Four particles with springs and a Gaussian core: the lowest level of each permutation symmetry

Four particles of equal mass move in the three-dimensional continuum at zero total momentum, with H = Σpᵢ²/2m + Σv(rᵢⱼ) over 6 pairs and v(r) = r² + 2 exp(−(r/0.5)²). Units are ħ = m = 1. Functions of their positions are sorted by Young diagrams, from the symmetric [4] to the antisymmetric [1,1,1,1]. Bound the bottom E of the spectrum for each diagram. Which orderings follow?

Bounds and ranges are rounded outwards (lower ends down, upper ends up). Gaps come from the printed numbers.

Pairs. At zero total momentum H is the sum over pairs of ap² + v with a = 2/4 (Hall–Post), so an even pair is above that operator's lowest even level, and an odd pair above its lowest odd one. These are at least 2.357 and 3.600. On average, even pairs outnumber odd ones by the diagram's content, Σ(column − row).
Stars. H is also half the sum, over each choice of a central particle, of the others moving independently around it in ap² + v with a = 1/3 (Lévy-Leblond). They must fill its levels as if each column of the diagram were one kind of fermion. Let Fₙ be the sum of the lowest n states; labels such as 1p count the levels within a partial wave. A column of length n then contributes [(4 − n)Fₙ + nFₙ₋₁]/2. The lowest states are at or above 2.016 (1s) and 2.978 (1p ×3).
diagram | content | even, odd pairs | pairs: E ≥
[4] | 6 | 6, 0 | 14.14
[3,1] | 2 | 4, 2 | 16.62
[2,2] | 0 | 3, 3 | 17.87
[2,1,1] | −2 | 2, 4 | 19.11
[1,1,1,1] | −6 | 0, 6 | 21.60
Stars beat pairs for none of these; for [1,1,1,1] they give 2 F₃ ≥ 15.94.

Upper bounds come from one determinant for each column, a product that has exactly that symmetry because the columns fill nested sets of oscillator orbitals, the lowest being exp(−r²/2s), filled in the order x, y, z, xx, xy, xz, yy, …. With Q quanta, their internal kinetic energy is (Q + 4.5)/2s, and their potential energy is a sum of Talmi integrals Iₖ, the means of v in the densities r²ᵏ exp(−r²/2s). As v is convex in r², any tangent α + λr² lies below it, and that solvable problem bounds E from the same side (envelope theory). The gap to the best lower bound is relative to the trial state's kinetic energy.
diagram | Q | ⟨V⟩ | s | E ≤ | envelope: E ≥ | gap
[4] | 0 | 6I₀ | 0.401 | 14.22 | 12.88 | 1.4%
[3,1] | 1 | 4I₀ + 2I₁ | 0.385 | 16.71 | 15.61 | 1.3%
[2,2] | 2 | (11/4)I₀ + (5/2)I₁ + (3/4)I₂ | 0.375 | 19.28 | 18.41 | 10%
[2,1,1] | 2 | 2I₀ + 4I₁ | 0.374 | 19.17 | 18.41 | 0.69%
[1,1,1,1] | 3 | 6I₁ | 0.366 | 21.62 | 21.22 | 0.20%

What follows. The bounds order 9 of the 10 pairs of diagrams, through chains of these steps: [4] is below [3,1]; [3,1] is below [2,2] and [2,1,1]; [2,2] and [2,1,1] are below [1,1,1,1]. The step from [4] to [3,1] costs between 2.40 and 2.57.